Free energy of the Ashkin–Teller model on the hyperhoneycomb lattice

The infinite hyperhoneycomb lattice has sites A, B, C and D in each cell (x,y,z). The bonds are A–B, A–B(0,−1,0), A–D(0,0,−1), B–C, C–D, C–D(−1,0,0) and their translates, where a bare letter means cell 0. Each site has an arrow at 0, 1, 2 or 3 right angles. δᵢⱼ is 1 for parallel arrows, oᵢⱼ is 1 for opposite ones, and both are otherwise 0. The Boltzmann weight has a factor (5/6)^δᵢⱼ · (1/3)^oᵢⱼ for each bond. Z sums these weights on a box of N sites with free boundaries. Bound p = lim (ln Z)/N, which is −βf per site.

Bounds are rounded outwards (lower ones down, upper ones up), and the gaps between them come from the printed numbers.

The best product state found is uniform. By Gibbs–Bogoliubov, p is at least any state's entropy plus its mean log weight, here ln 4 + (3/8) ln(5/6) + (3/8) ln(1/3), so p ≥ 0.9059.

Order the sites by z, then y, then x, then letter, and write the weight as a product of one factor W per site, which depends on that site and on a few earlier ones, its shield. Summing over the last site turns its W into a number R(shield), and so on backwards, so each site multiplies Z by between min R and max R. Moving a positive factor from some sites in one W to their translates in another leaves p unchanged, and can make R more even. Each site is numbered 0, and its shield 1, 2, … is the first k of its list, but always includes those before the semicolon, with which it interacts.
A: B(0,−1,0), D(0,0,−1); D(−1,0,0), D(0,1,−1), D(0,2,−1), D(1,1,−1), D(0,−1,0)
B: A; D(−1,0,0), D(0,1,−1), D(0,2,−1), D(1,1,−1), D(0,−1,0), B(1,−1,0)
C: B, D(−1,0,0); D(0,−1,0), D(1,1,−1), B(1,−1,0), D(1,0,−1), D(1,−1,0)
D: C; D(0,−1,0), D(1,1,−1), B(1,−1,0), D(1,0,−1), D(1,−1,0), D(2,1,−1)
Shield states are listed up to rotations and reflections of all the spins together.

With nothing moved, only the sites that interact with site 0 matter.
A: W = (5/6)^(δ₀₁ + δ₀₂) · (1/3)^(o₀₁ + o₀₂), so R(00) = 25/36 + 2 + 1/9 = 101/36, R(01) = 2×5/6 + 2×1/3 = 7/3, R(02) = 2×5/18 + 2 = 23/9.
B: W = (5/6)^δ₀₁ · (1/3)^o₀₁, and R = 5/6 + 2 + 1/3 = 19/6 always.
C: W = (5/6)^(δ₀₁ + δ₀₂) · (1/3)^(o₀₁ + o₀₂), so R(00) = 25/36 + 2 + 1/9 = 101/36, R(01) = 2×5/6 + 2×1/3 = 7/3, R(02) = 2×5/18 + 2 = 23/9.
D: W = (5/6)^δ₀₁ · (1/3)^o₀₁, and R = 5/6 + 2 + 1/3 = 19/6 always.
Hence 7/3 × 19/6 × 7/3 × 19/6 ≤ e^(4p) ≤ 101/36 × 19/6 × 101/36 × 19/6, and 0.999 ≤ p ≤ 1.093.

At k = 2, move factors from 1,2 of C to 0,2 of B.
A: W = (5/6)^(δ₀₁ + δ₀₂) · (1/3)^(o₀₁ + o₀₂), so R(00) = 25/36 + 2 + 1/9 = 101/36, R(01) = 2×5/6 + 2×1/3 = 7/3, R(02) = 2×5/18 + 2 = 23/9.
B: W = (5/6)^(δ₀₁ − δ₀₂) · (1/3)^o₀₁ · (10/9)^o₀₂, so R(00) = 3 + 10/27 = 91/27, R(01) = 5/6 + 6/5 + 1/3 + 10/9 = 313/90, R(02) = 25/27 + 2 + 2/5 = 449/135.
C: W = (5/6)^(δ₀₁ + δ₀₂ + δ₁₂) · (1/3)^(o₀₁ + o₀₂) · (9/10)^o₁₂, so R(00) = 125/216 + 2×5/6 + 5/54 = 505/216, R(01) = 2×5/6 + 2×1/3 = 7/3, R(02) = 2×1/4 + 2×9/10 = 23/10.
D: W = (5/6)^δ₀₁ · (1/3)^o₀₁, and R = 5/6 + 2 + 1/3 = 19/6 always.
Hence 7/3 × 449/135 × 23/10 × 19/6 ≤ e^(4p) ≤ 101/36 × 313/90 × 505/216 × 19/6, and 1.008 ≤ p ≤ 1.070.

At k = 3, move factors from 1,2 of A to 0,3 of B; 1,2 of B to 0,3 of A and 1,2 of C to 0,2 of B.
A: W = (5/6)^(δ₀₁ + δ₀₂) · (1/3)^(o₀₁ + o₀₂) · (26/31)^δ₁₂ · (45/46)^δ₀₃ · (23/25)^o₁₂ · (26/27)^o₀₃, so R(000) = 0.5698 + 2×0.8387 + 0.0897 ≈ 2.337, R(001) = 2.304, R(002) = 2.329, R(010) = R(011) = 2.303, R(012) = R(013) = 0.8025 + 0.8333 + 0.3261 + 0.3333 ≈ 2.295, R(020) = R(022) = 2.336, R(021) = 2.297.
B: W = (5/6)^(δ₀₁ − δ₀₂) · (1/3)^o₀₁ · (31/26)^δ₀₃ · (46/45)^δ₁₂ · (25/23)^o₀₃ · (27/26)^o₁₂ · (23/21)^o₀₂, so R(000) = 3.669, R(001) = 3.725, R(002) = 3.601, R(010) = 3.651, R(011) = 0.8333 + 1.4308 + 0.3333 + 1.1905 ≈ 3.788, R(012) = 0.906 + 1.200 + 0.397 + 1.095 = 3.598, R(013) = 3.777, R(020) = 3.658, R(021) = 3.730, R(022) = 3.602.
C: W = (5/6)^(δ₀₁ + δ₀₂ + δ₁₂) · (1/3)^(o₀₁ + o₀₂) · (21/23)^o₁₂, so R(000) = R(001) = R(002) = 125/216 + 2×5/6 + 5/54 = 505/216, and otherwise R = 7/3.
D: W = (5/6)^δ₀₁ · (1/3)^o₀₁, and R = 5/6 + 2 + 1/3 = 19/6 always.
Hence, rounding outwards, 2.295 × 3.598 × 7/3 × 19/6 ≤ e^(4p) ≤ 2.337 × 3.788 × 505/216 × 19/6, and 1.027 ≤ p ≤ 1.046.

At k = 4, move factors from 1,2 of A to 0,3 of B; 1,2 of B to 0,3 of A; 1,3 of B to 0,4 of A and 1,2 of C to 0,2 of B.
A: W = (5/6)^(δ₀₁ + δ₀₂) · (1/3)^(o₀₁ + o₀₂) · (16/19)^δ₁₂ · (43/44)^δ₀₃ · (50/51)^δ₀₄ · (12/13)^o₁₂ · (26/27)^o₀₃ · (29/30)^o₀₄. The 36 sums run from R(0213) = 2×0.2564 + 0.8720 + 0.8715 ≈ 2.256 to R(0000) = 0.5603 + 2×0.8421 + 0.0871 ≈ 2.332.
B: W = (5/6)^(δ₀₁ − δ₀₂) · (1/3)^o₀₁ · (19/16)^δ₀₃ · (44/43)^δ₁₂ · (51/50)^δ₁₃ · (13/12)^o₀₃ · (27/26)^o₁₂ · (30/29)^o₁₃ · (23/21)^o₀₂. The 36 sums run from R(0120) = 0.9339 + 1.2414 + 0.4095 + 1.1330 ≈ 3.718 to R(0110) = 0.833 + 1.425 + 0.333 + 1.187 = 3.778.
C: W = (5/6)^(δ₀₁ + δ₀₂ + δ₁₂) · (1/3)^(o₀₁ + o₀₂) · (21/23)^o₁₂, so R(0000) = R(0001) = R(0002) = R(0010) = R(0011) = R(0012) = R(0013) = R(0020) = R(0021) = R(0022) = 125/216 + 2×5/6 + 5/54 = 505/216, and otherwise R = 7/3.
D: W = (5/6)^δ₀₁ · (1/3)^o₀₁, and R = 5/6 + 2 + 1/3 = 19/6 always.
Hence, rounding outwards, 2.256 × 3.717 × 7/3 × 19/6 ≤ e^(4p) ≤ 2.332 × 3.779 × 505/216 × 19/6, and 1.031 ≤ p ≤ 1.045.

Next, arbitrary moved factors are optimized for each side separately, the lower one by a local search. The upper bound is then the Markov entropy decomposition, which replaces the entropy per site by that of a site given its shield. Gaps are relative to Δ = p − 0.9059, the gain over uniformly random states, which is 0.130 at the midpoint of the best bounds.
k | shield states | p ≥ | p ≤ | gap/Δ | time
1 | 8 | 0.999 | 1.093 | 72% | 0.05 s
2 | 12 | 1.011 | 1.069 | 45% | 0.06 s
3 | 40 | 1.028 | 1.043 | 12% | 0.07 s
4 | 144 | 1.0341 | 1.0379 | 2.9% | 0.1 s
5 | 544 | 1.0353 | 1.0366 | 1.0% | 0.2 s
6 | 2,112 | 1.03555 | 1.03624 | 0.53% | 0.8 s
7 | 8,320 | 1.03558 | 1.03621 | 0.48% | 10 s

The Bethe approximation, 1.03587, is not excluded by the bounds. At k = 5, the upper bound is 1.093 with nothing moved, no better with one-site factors, 1.0370 with pairs and 1.0366 with triples, as with all factors.

The local distribution that attains the k = 7 upper bound has, uncertified, ⟨δᵢⱼ⟩ = 0.262 and ⟨oᵢⱼ⟩ = 0.105, against 0.250 and 0.250 in the product state. With the weight (1/3)^(oᵢⱼ) changed to w^(oᵢⱼ), w = 20/63 gives p ≤ 1.02872 and w = 7/20 gives p ≤ 1.04403. As p is convex in ln w, with slope (3/2)⟨oᵢⱼ⟩, chords to p ≥ 1.03558 prove 0.093 ≤ ⟨oᵢⱼ⟩ ≤ 0.116, averaged over bonds.